An exciton in a square quantum well

An electron and a hole with m_h/m_e = 1.5 lie between hard walls at z = 0 and 1. With p their relative momentum in the plane and r their distance, H = ½p² − 0.3∂²/∂z_e² − 0.2∂²/∂z_h² − 1/r, in effective atomic units. In the continuum, enclose E, the lowest level with L_z = 0 that is even about the midplane, measured from ½π².

Bounds are rounded outwards (lower ones down, upper ones up), with the costs Δ rounded down, and θ and the lowest K up. Percentages come from the printed bounds, and the one after “at most” is rounded up.

With ρ the distance in the plane, 1/r ≤ 1/ρ gives the two-dimensional level n = 1/2, E ≥ −2.

Subband n is sin(nπz). The next six pairs of electron and hole subbands of even parity, (2, 2), (1, 3), (3, 1), (2, 4), (3, 3) and (1, 5), cost 3, 16/5, 24/5, 39/5, 8 and 48/5 times ½π² more than the lowest, or at least Δ = 14.8, 15.7, 23.6, 38.4, 39.4 and 47.3. Hydrogen's ground state gives ⟨1/r⟩ ≤ √(2⟨K⟩) for the whole kinetic energy K. The ratio of that bound to K's excess over the threshold falls as K grows. So in the higher subbands it is greatest at their lowest K, about 19.8, where it's √39.6/14.8 ≤ θ = 0.43. So 0.57Δ is left after the attraction. Let V(ρ) be the elements of 1/r from the lowest subband, with V₁ the diagonal one. Keeping that subband alone, the planar well of depth V₁ bounds E from above. Completing a square with each higher subband's remaining cost gives the deeper well W = V₁ + ΣV²/(0.57Δ), which bounds it from below. The table shows three of the V. Its W sums five, unrounded, and charges the rest of the variance to the sixth Δ.
ρ | 1/ρ | V₁ | V to (2, 2) | V to (1, 3) | V to (3, 1) | variance of 1/r | W | 0.69/ρ + 0.48
0.04 | 25.0 | 8.02 | 3.2 | −1.7 | −1.7 | 41 | 10.7 | 17.7
0.06 | 16.7 | 6.84 | 2.5 | −1.3 | −1.3 | 20 | 8.28 | 12.0
0.1 | 10.0 | 5.41 | 1.6 | −0.87 | −0.87 | 6.7 | 5.96 | 7.38
0.2 | 5.00 | 3.63 | 0.73 | −0.40 | −0.40 | 1.1 | 3.73 | 3.93
0.4 | 2.50 | 2.19 | 0.23 | −0.13 | −0.13 | 0.092 | 2.20 | 2.21
0.5 | 2.00 | 1.82 | 0.14 | −0.082 | −0.082 | 0.036 | 1.82 | 1.86
0.8 | 1.25 | 1.20 | 0.048 | −0.028 | −0.028 | 0.0039 | 1.20 | 1.34
1 | 1.00 | 0.971 | 0.027 | −0.015 | −0.015 | 0.0012 | 0.971 | 1.17
2 | 0.500 | 0.496 | 0.0038 | −0.0022 | −0.0022 | 2.5e-5 | 0.496 | 0.825
The last column is proved to exceed W, so E ≥ −0.48 − 0.69²/(2·0.5²) ≥ −1.44. The mean squared separation along z is 1·(1/6 − 1/π²) ≈ 0.0653, so far out V₁ ≈ 1/ρ − 0.0327/ρ³.

Fine staircases put V₁'s level between −1.0582 and −1.0526, so E ≤ −1.0526. All the V² add up to the variance of 1/r in the lowest subband, so W's sum can stop after a few terms, with the remainder charged to the next Δ:
terms | next Δ | lower | gap/binding | seconds
0 | 14.8 | −1.1838 | 12% | 0.7
1 | 15.7 | −1.1776 | 12% | 0.6
2 | 23.6 | −1.1484 | 9.1% | 0.6
3 | 38.4 | −1.1298 | 7.3% | 0.6
5 | 47.3 | −1.1255 | 6.9% | 0.6
So one subband misses at most 7.0% of the binding energy, which is taken at the upper bound. The staircases' own error is 7.7% of the last gap.

The one-subband state has ⟨ρ⟩ ≈ 0.806 and ⟨V₁⟩ ≈ 1.72, and ⟨V²⟩/Δ is 0.24/14.8 ≈ 0.016 for (2, 2), 0.068/15.7 ≈ 0.0043 for (1, 3), 0.068/23.6 ≈ 0.0029 for (3, 1), 0.025/38.4 ≈ 6.5e-4 for (2, 4) and 0.10/39.4 ≈ 0.0025 for (3, 3) (uncertified).

Scaling the width, with each E measured from its own subband:
width | θ | lower | upper | gap/binding
0.3 | 0.13 | −1.4965 | −1.4857 | 0.73%
0.6 | 0.26 | −1.2756 | −1.2463 | 2.4%
0.8 | 0.35 | −1.1858 | −1.1380 | 4.2%
1 | 0.43 | −1.1255 | −1.0526 | 6.9%
1.2 | 0.52 | −1.096 | −0.982 | 12%